From DQ towards DQG, one inequality at a time: chlorine monoxide (ClO), (5e, 4o)

The bond length is set to 1.59 Å. H is the Coulomb Hamiltonian of 5 electrons in the 4 natural orbitals of a ²B₂ CASSCF/cc-pVTZ solution, with 10 inner orbitals (6 a₁, 2 b₁, 2 b₂) kept full. This finite model is defined by its integrals in double precision, and its lower bounds say nothing about the continuum.

Orbitals (C2v labels; main atomic weights):
1 (b₁): π*; O 2p 68%, Cl 3p 31%
2 (a₁): σ; O 2p 57%, Cl 3p 40%
3 (b₂): O 2pπ
4 (a₁): σ*; Cl 3p 49%, O 2p 35%

The determinant Φ with occupations |2210⟩ and unpaired spins up lies at −534.2960 hartree. E is H's lowest doublet eigenvalue, in millihartree (mEh) from there, and −E will be called the correlation energy. Starting from the DQ lower bound, how much does each short violated inequality of type G buy?

Energy bounds are rounded outwards (lower ones down, upper ones up). The gaps and percentages that follow come from the printed numbers, and are rounded up where marked ≤.

⟨H⟩ is linear in the one- and two-electron density matrices (the moments), so its minimum under conditions that every state obeys is a lower bound, here certified in interval arithmetic. The minimizing moments are called the optimum. With annihilators a, occupations n = a†a and their total N, ⟨B†B⟩ ≥ 0 for any linear combination B of monomials aa (D), a†a† (Q) or a†a (G). With S_z = S = 1/2, the sum rules are ⟨X(N↑ − 3)⟩ = ⟨X(N↓ − 2)⟩ = ⟨XS₊⟩ = 0 for X = 1 or a†a.

Full CI (5 ²B₂ functions) gives a state Ψ with the leading weights |2210⟩ 0.9775, |2012⟩ 0.0191, |2111⟩ 0.0026, |0212⟩ 0.0006 and occupations 1.999, 1.959, 1.000, 0.042. Ψ proves E ≤ −28.6421 and is numerically exact, so a lower bound's gap to that is its own slack. DQ gives E ≥ −37.10, a gap of 30% of the correlation energy, and DQG gives E ≥ −28.6422 (≤ 0.00035%, in 0.05 s). Each step below finds a few monomials that expose a violation in the last optimum, imposes the condition on all their combinations (a small block of its matrix), and minimizes again. Progress is given as a share of the way from DQ to DQG. Moments are uncertified, and those of the DQ optimum include the occupations 1.779, 1.940, 1.220, 0.062.

Step 1. The optimum violates G on orbitals 2 [σ], 3 [O 2pπ] and 4 [σ*]. Take B₁ = a†₄↑a₂↑, B₂ = n₃↓ and B₃ = a†₂↓a₄↓.
rounded mean of | Ψ | DQ
B₁†B₁ = n₂↑(1−n₄↑) = n₂↑ − n₂↑n₄↑ | 0.978 | 0.966
B₂†B₂ = n₃↓ | 0.002 | 0.221
B₃†B₃ = (1−n₂↓)n₄↓ = n₄↓ − n₂↓n₄↓ | 0.020 | 0.028
B₁†B₂ = n₃↓a†₂↑a₄↑ | 0.000 | −0.064
B₁†B₃ = a†₂↑a₄↑a†₂↓a₄↓ = a†₂↑a†₂↓a₄↓a₄↑ | −0.137 | −0.171
B₂†B₃ = n₃↓a†₂↓a₄↓ | 0.000 | −0.069
For B = B₁ + B₂ + 4B₃, the last column gives ⟨B†B⟩ = 0.966 + 0.221 + 16×0.028 − 2×0.064 − 8×0.171 − 8×0.069 = −0.413, against 0.204 in Ψ. Then E ≥ −30.20, up by 6.90, and 82% of the way.

Step 2. The optimum violates G on orbitals 1 [π*] and 2 [σ]. Take B₁ = a†₁↑a₂↑ and B₂ = a†₂↓a₁↓.
rounded mean of | Ψ | after step 1
B₁†B₁ = (1−n₁↑)n₂↑ = n₂↑ − n₁↑n₂↑ | 0.001 | 0.002
B₂†B₂ = n₁↓(1−n₂↓) = n₁↓ − n₁↓n₂↓ | 0.021 | 0.000
B₁†B₂ = a†₂↑a₁↑a†₂↓a₁↓ = a†₂↑a†₂↓a₁↓a₁↑ | 0.004 | 0.008
In the last column B₂ has a mean square of about zero, which by Cauchy–Schwarz leaves no room for such a cross term. For B = B₁ − B₂, ⟨B†B⟩ = 0.002 + 0.000 − 2×0.008 = −0.014, against 0.014 in Ψ. Then E ≥ −30.18, up by 0.02, and 82% of the way.

Step 3. The optimum violates G on orbitals 2 [σ], 3 [O 2pπ] and 4 [σ*]. Take B₁ = a†₄↓a₂↓, B₂ = n₃↓ and B₃ = a†₂↑a₄↑.
rounded mean of | Ψ | after step 2
B₁†B₁ = n₂↓(1−n₄↓) = n₂↓ − n₂↓n₄↓ | 0.978 | 0.978
B₂†B₂ = n₃↓ | 0.002 | 0.068
B₃†B₃ = (1−n₂↑)n₄↑ = n₄↑ − n₂↑n₄↑ | 0.020 | 0.021
B₁†B₂ = n₃↓a†₂↓a₄↓ | 0.000 | −0.005
B₁†B₃ = a†₂↓a₄↓a†₂↑a₄↑ = a†₂↑a†₂↓a₄↓a₄↑ | −0.137 | −0.141
B₂†B₃ = n₃↓a†₂↑a₄↑ | 0.000 | −0.027
For B = B₁ + 2B₂ + 5B₃, the last column gives ⟨B†B⟩ = 0.978 + 4×0.068 + 25×0.021 − 4×0.005 − 10×0.141 − 20×0.027 = −0.195, against 0.116 in Ψ. Then E ≥ −29.39, up by 0.79, and 91% of the way.

Step 4. The optimum violates G on orbital 4 [σ*]. For B = a†₄↑a₄↓, B†B = (1−n₄↑)n₄↓ = n₄↓ − n₄↑n₄↓ has the mean 0.0004 in Ψ, but −0.0013 in that optimum. Then E ≥ −29.26, up by 0.13, and 93% of the way.

Step 5. The optimum violates G on orbital 1 [π*]. For B = a†₁↑a₁↓, B†B = (1−n₁↑)n₁↓ = n₁↓ − n₁↑n₁↓ has the rounded mean 0.0000 in Ψ, but −0.0008 in that optimum. Then E ≥ −29.22, up by 0.04, and 93% of the way.

Step 6. The optimum violates G on orbitals 2 [σ] and 4 [σ*]. Take B₁ = a†₄↑a₂↓ and B₂ = a†₄↑a₄↓.
rounded mean of | Ψ | after step 5
B₁†B₁ = n₂↓(1−n₄↑) = n₂↓ − n₂↓n₄↑ | 0.9775 | 0.9755
B₂†B₂ = (1−n₄↑)n₄↓ = n₄↓ − n₄↑n₄↓ | 0.0004 | 0.0000
B₁†B₂ = (1 − n₄↑)a†₂↓a₄↓ | −0.0208 | −0.0305
For B = B₁ + 20B₂, the last column gives ⟨B†B⟩ = 0.9755 + 400×0.0000 − 40×0.0305 = −0.2445, against 0.3055 in Ψ. Then E ≥ −29.02, up by 0.20, and 96% of the way.

Step 7. The optimum violates G on orbitals 2 [σ], 3 [O 2pπ] and 4 [σ*]. Take B₁ = n₃↑, B₂ = n₂↓ and B₃ = n₄↓.
rounded mean of | Ψ | after step 6
B₁†B₁ = n₃↑ | 0.99823 | 0.99760
B₂†B₂ = n₂↓ | 0.97865 | 0.97789
B₃†B₃ = n₄↓ | 0.02024 | 0.02062
B₁†B₂ = n₂↓n₃↑ | 0.97865 | 0.97786
B₁†B₃ = n₃↑n₄↓ | 0.02024 | 0.02065
B₂†B₃ = n₂↓n₄↓ | 0.00066 | 0.00000
For B = B₁ − B₂ − B₃, the last column gives ⟨B†B⟩ = 0.99760 + 0.97789 + 0.02062 − 2×0.97786 − 2×0.02065 + 2×0.00000 = −0.00091, against 0.00066 in Ψ. Then E ≥ −29.00, up by 0.02, and 96% of the way.

Step 8. The optimum violates G on orbitals 1 [π*] and 4 [σ*]. Take B₁ = a†₄↑a₁↓ and B₂ = a†₁↑a₄↓.
rounded mean of | Ψ | after step 7
B₁†B₁ = n₁↓(1−n₄↑) = n₁↓ − n₁↓n₄↑ | 0.97799 | 0.97235
B₂†B₂ = (1−n₁↑)n₄↓ = n₄↓ − n₁↑n₄↓ | 0.00066 | 0.00069
B₁†B₂ = a†₁↓a₄↑a†₁↑a₄↓ = −a†₁↑a†₁↓a₄↓a₄↑ | 0.02547 | 0.02920
For B = B₁ − 26B₂, the last column gives ⟨B†B⟩ = 0.97235 + 676×0.00069 − 52×0.02920 = −0.07961, against 0.09971 in Ψ. Then E ≥ −29.00, with no visible gain.

Step 9. The optimum violates G on orbitals 2 [σ] and 4 [σ*]. Take B₁ = a†₂↑a₄↓ and B₂ = a†₂↑a₂↓.
rounded mean of | Ψ | after step 8
B₁†B₁ = (1−n₂↑)n₄↓ = n₄↓ − n₂↑n₄↓ | 0.01913 | 0.01895
B₂†B₂ = (1−n₂↑)n₂↓ = n₂↓ − n₂↑n₂↓ | 0.00044 | 0.00043
B₁†B₂ = (1 − n₂↑)a†₄↓a₂↓ | −0.00291 | −0.00362
For B = B₁ + 4B₂, the last column gives ⟨B†B⟩ = 0.01895 + 16×0.00043 − 8×0.00362 = −0.00313, against 0.00289 in Ψ. Then E ≥ −28.98, up by 0.02, and 96% of the way.

Step 10. The optimum violates G on orbitals 2 [σ], 3 [O 2pπ] and 4 [σ*]. Take B₁ = a†₃↓a₄↓ and B₂ = a†₃↑a₂↑.
rounded mean of | Ψ | after step 9
B₁†B₁ = (1−n₃↓)n₄↓ = n₄↓ − n₃↓n₄↓ | 0.02024 | 0.01747
B₂†B₂ = n₂↑(1−n₃↑) = n₂↑ − n₂↑n₃↑ | 0.00177 | 0.00242
B₁†B₂ = a†₄↓a₃↓a†₃↑a₂↑ = a†₃↑a†₄↓a₃↓a₂↑ | −0.00582 | −0.00673
In the last column the cross term's size exceeds the Cauchy–Schwarz limit √(0.01747×0.00242) = 0.00650. For B = B₁ + 3B₂, ⟨B†B⟩ = 0.01747 + 9×0.00242 − 6×0.00673 = −0.00113, against 0.00125 in Ψ. Then E ≥ −28.97, up by 0.01, and 96% of the way.

Some later steps, taken in the same way:
step | type | the block's lowest eigenvalue | E ≥ | of the way | gap over −E
15 | G | −0.00020 | −28.94 | 96% | 1.0%
20 | G | −0.000034 | −28.90 | 97% | 0.90%
24 | G | −0.000003 | −28.90 | 97% | 0.90%

At step 10, withdrawing the block of step 1, 2, 3, 4, 5, 6, 7, 8, 9 or 10 would cost 1.30, under 0.01, 0.90, under 0.01, 0.01, 0.23, 0.04, 0.03, 0.03 or 0.01 mEh. After step 24 the search finds nothing more to add. After step 24, the whole matrix still has an eigenvalue of −0.0016 in G.